Bound states of a waveguide link with two leads

· · · A · ↑
· B · C D E
· F · G · ↓
H I J K · ·
L · M · · ·
· · N O · ·

A to O are unit squares. Each arrow continues its row or column to infinity. With hard walls, bound the eigenvalues λₙ of −∇² below the continuum.

Bounds are rounded outwards (lower ones down, upper ones up). Gaps and binding energies come from the printed numbers.

The leads are 1 wide, so the continuum's edge is π² = 9.869604. Hersch's method gives each shared border its own number p, and adds p∫ψ² over that border to the energy on one side and −p∫ψ² on the other, which changes nothing in total. Each piece then separates into intervals with these Robin coefficients at their ends (∞ at walls), and λ₁ is at least the lowest piece's level. The table gives each interval's two coefficients and its ground state, with rounded constants and coordinates measured within the piece, and adds up the exact levels, each rounded down.

piece | x ends: ground state | y ends: ground state | level ≥
A | (∞, ∞): sin(πx) | (−2.1, ∞): sinh(2.03(1−y)) | 9.86 − 4.12 = 5.74
B | (∞, ∞): sin(πx) | (−2.1, ∞): sinh(2.03(1−y)) | 9.86 − 4.12 = 5.74
C | (∞, 1.9): sin(2.27x) | (−0.3, 2.1): sin(0.847(1−y) + 0.38) | 5.14 + 0.71 = 5.85
D | (−1.9, −0.2): cosh(1.99(1−x) − 0.10) | (∞, ∞): sin(πy) | −3.96 + 9.86 = 5.90
E | (0.2, ∞): sin(1.69(1−x)) | (2, 2): cos(1.72y − 0.86) | 2.85 + 2.96 = 5.81
F | (∞, ∞): sin(πx) | (−2, 2.1): sinh(2.00(1−y) + 1.8) | 9.86 − 4.00 = 5.86
G | (∞, ∞): sin(πx) | (−1.9, 0.3): cosh(1.96(1−y) + 0.15) | 9.86 − 3.83 = 6.03
H | (∞, −0.8): sin(0.759x) | (2.1, ∞): sin(2.31(1−y)) | 0.57 + 5.33 = 5.90
I | (0.8, 0): cos(0.791(1−x)) | (∞, 2): sin(2.29y) | 0.62 + 5.23 = 5.85
J | (0, 0.7): cos(0.751x) | (2, ∞): sin(2.29(1−y)) | 0.56 + 5.23 = 5.79
K | (−0.7, ∞): sin(0.921(1−x)) | (∞, 1.9): sin(2.27y) | 0.84 + 5.14 = 5.98
L | (∞, ∞): sin(πx) | (∞, −2.1): sinh(2.03y) | 9.86 − 4.12 = 5.74
M | (∞, ∞): sin(πx) | (0.8, −2): cosh(2.03y + 0.42) | 9.86 − 4.13 = 5.73
N | (∞, 2.1): sin(2.31x) | (∞, −0.8): sin(0.759y) | 5.33 + 0.57 = 5.90
O | (−2.1, ∞): sinh(2.03(1−x)) | (∞, ∞): sin(πy) | −4.12 + 9.86 = 5.74

The leads at E, with p = −2, have π² − 2² ≥ 5.86. So λ₁ ≥ 5.73.

Cutting off a lead 1.5 widths down with a Robin wall of coefficient κ leaves a tail that costs at least its threshold minus κ². So λₙ is at least the smaller of that and the cut region's n-th level, which finite elements bound by Lehmann–Goerisch. The same functions, with tails that decay at the rate κ, give upper bounds. Binding is the edge minus the upper bound.

n | κ | lower | upper | binding/edge | gap/binding
1 | 1.688 | 7.01781 | 7.01810 | 28.9% | 0.010%
2 | 1.487 | 7.65578 | 7.65642 | 22.4% | 0.029%
3 | 1.239 | 8.33145 | 8.33173 | 15.6% | 0.018%
4 | 1.134 | 8.58176 | 8.58215 | 13.0% | 0.030%
5 | 0.5064 | 9.61263 | 9.61299 | 2.60% | 0.14%

Neumann cuts at the arrows' tails leave level 6 at or above 10.66, so exactly five levels lie below the edge. The maps give the trial probabilities in percent (uncertified), with the sign of ψ, or ± where both signs matter.

n = 1, with under 1% in the leads:
 ·  ·  · <1  ·  ·
 · <1  ·  1 <1 <1
 ·  6  ·  1  ·  ·
 7 34 35  7  ·  ·
 1  ·  7  ·  ·  ·
 ·  ·  1 <1  ·  ·

n = 2, with 10% in the leads:
  ·   ·   ·  +3   ·   ·
  ·  <1   · +28 +21 +31
  ·  <1   ·  +5   ·   ·
 <1  −1  <1  +1   ·   ·
 <1   ·  <1   ·   ·   ·
  ·   ·  <1  <1   ·   ·

n = 3, with 11% in the leads:
  ·   ·   ·  −3   ·   ·
  ·  <1   · −19  ±4 +23
  ·  +2   ·  −9   ·   ·
 +6  +8  −5  −7   ·   ·
 +1   ·  −2   ·   ·   ·
  ·   ·  <1  <1   ·   ·

n = 4, with 4% in the leads:
  ·   ·   ·  +3   ·   ·
  ·  <1   · +16  ±3  −8
  ·  +4   ·  ±2   ·   ·
+12 +13 −14  −8   ·   ·
 +2   ·  −7   ·   ·   ·
  ·   ·  −3  −1   ·   ·

n = 5, with under 1% in the leads:
  ·   ·   ·  <1   ·   ·
  ·  <1   ·  +1  <1  <1
  ·  <1   ·  −3   ·   ·
 <1  <1  −3  −8   ·   ·
 <1   · +17   ·   ·   ·
  ·   · +52 +16   ·   ·